The best order of 5 unequal screened charges in a linear harmonic trap

5 classical particles move on the x axis: 1 of kind A (charge q = 2, trap energy x²), 2 of kind B (charge q = 3, trap energy 1.5x²) and 2 of kind C (charge q = 9, trap energy 4.5x²). A pair at distance r adds qq′ exp(−r)/r. Find the order in the ground state, and enclose its energy E₀.

Bounds, including the cost of other orders, are rounded outwards (lower ones down, upper ones up), and the closest rival's energy down and its slack up. Percentages come from the printed bounds.

Clusters first. Write each trap energy as kx²/2. The k total 26, so Lagrange's identity bounds the trap energy below by Σ_pairs kk′r²/52, and each pair can be minimized alone.
pair | number | energy | best r | minimum
AB | 2 | (3/26)r² + 6 exp(−r)/r | 2.13 | 0.8582
AC | 2 | (9/26)r² + 18 exp(−r)/r | 2.13 | 2.5747
BB | 1 | (9/52)r² + 9 exp(−r)/r | 2.13 | 1.2874
BC | 4 | (27/52)r² + 27 exp(−r)/r | 2.13 | 3.8621
CC | 1 | (81/52)r² + 81 exp(−r)/r | 2.13 | 11.5863
So E₀ ≥ 35.18. The sum of a triple's three such pair energies has the minimum (certified as below) ABB 3.828 (×1), ACB 8.353 (×4), ACC 19.484 (×1), BCB 10.552 (×2), BCC 23.314 (×2). Each pair lies in 3 triples, and dividing the total by 3 gives E₀ ≥ 41.48. The 5 clusters of 4, divided by 3, give 47.49.

In a fixed order each pair energy is convex in x′ − x, so it lies above its tangent at trial positions, a constant force qq′ e⁻ʳ(1 + r)/r². The particles then decouple. With G the net force on one from the others, minimizing kx²/2 − Gx gives E ≥ E_trial − Σ (kx − G)²/(2k) for that whole order. Take ABCCB at −2.9, −1.91, −0.6, 1.04, 2.52. For each later particle, a row gives the distance, the pair energy and the force on that particle.
A₁ | 0.99, 2.252, 4.527 | 2.3, 0.785, 1.126 | 3.94, 0.089, 0.111 | 5.42, 0.005, 0.006
B₂ | 1.31, 5.561, 9.806 | 2.95, 0.479, 0.641 | 4.43, 0.024, 0.03
C₃ | 1.64, 9.581, 15.423 | 3.12, 0.382, 0.505
C₄ | 1.48, 4.153, 6.959
particle | G | kx | slack
A₁ | −5.77 | −5.8 | 0.00023
B₂ | −5.95 | −5.73 | 0.0081
C₃ | −4.996 | −5.4 | 0.0091
C₄ | 9.216 | 9.36 | 0.0012
B₅ | 7.5 | 7.56 | 0.00060
The rows' pair energies sum to 3.131 + 6.064 + 9.963 + 4.153, and the trap adds 29.895. The minimum for ABCCB is therefore in [53.186, 53.206].

trial for ABCCB | lower | upper | gap/E₀
equal spacing 1.4 from −3.2, matched to the equilibrium | 37 | 56 | 36%
equilibrium rounded to 0.1 | 52.97 | 53.24 | 0.51%
equilibrium rounded to 0.01 | 53.186 | 53.206 | 0.038%
equilibrium rounded to 0.001 | 53.203808 | 53.203851 | 8.1×10⁻⁵%
Measured from the final upper bound, the cluster bounds leave 34%, 22% and 11%.

The closest rival, BACCB, taken at −2.69, −1.78, −0.59, 1.04, 2.52, has the unbalanced forces −0.056, 0.123, −0.119, 0.126, −0.055, so it can't go below its energy less its slack, 53.670 − 0.007 = 53.663. Certifying all 16 orders (up to reflection) at their equilibria, in interval arithmetic, took 0.01 s.
rank | order | spacings | E, at least
1 | ABCCB | 0.99, 1.32, 1.63, 1.48 | 53.203847
2 | BACCB | 0.91, 1.19, 1.63, 1.48 | 53.670
3 | ACCBB | 1.44, 1.64, 1.28, 1.03 | 53.677
4 | BCACB | 1.47, 1.09, 1.09, 1.47 | 54.86
5 | ACBCB | 1.43, 1.20, 1.20, 1.47 | 54.92
6 | ABBCC | 0.96, 0.90, 1.21, 1.67 | 56.11
7 | ABCBC | 0.98, 1.31, 1.19, 1.23 | 56.34
8 | BABCC | 0.88, 0.79, 1.20, 1.67 | 56.68
9 | BBCAC | 1.02, 1.27, 1.09, 1.13 | 56.72
10 | BACBC | 0.91, 1.18, 1.19, 1.23 | 56.82
11 | BBACC | 1.00, 0.77, 1.09, 1.67 | 56.84
12 | BCBAC | 1.46, 1.17, 0.72, 1.09 | 58.49
13 | BCABC | 1.46, 1.05, 0.71, 1.20 | 58.53
14 | ACBBC | 1.42, 1.17, 0.80, 1.20 | 58.54
15 | CABBC | 1.07, 0.70, 0.78, 1.19 | 62.27
16 | CBABC | 1.19, 0.69, 0.69, 1.19 | 62.43
The first equilibrium's energy is at most 53.203848. So 53.203847 ≤ E₀ ≤ 53.203848, and the ground state is ABCCB. Any inequivalent order costs at least 0.46 more, about 0.86% of E₀.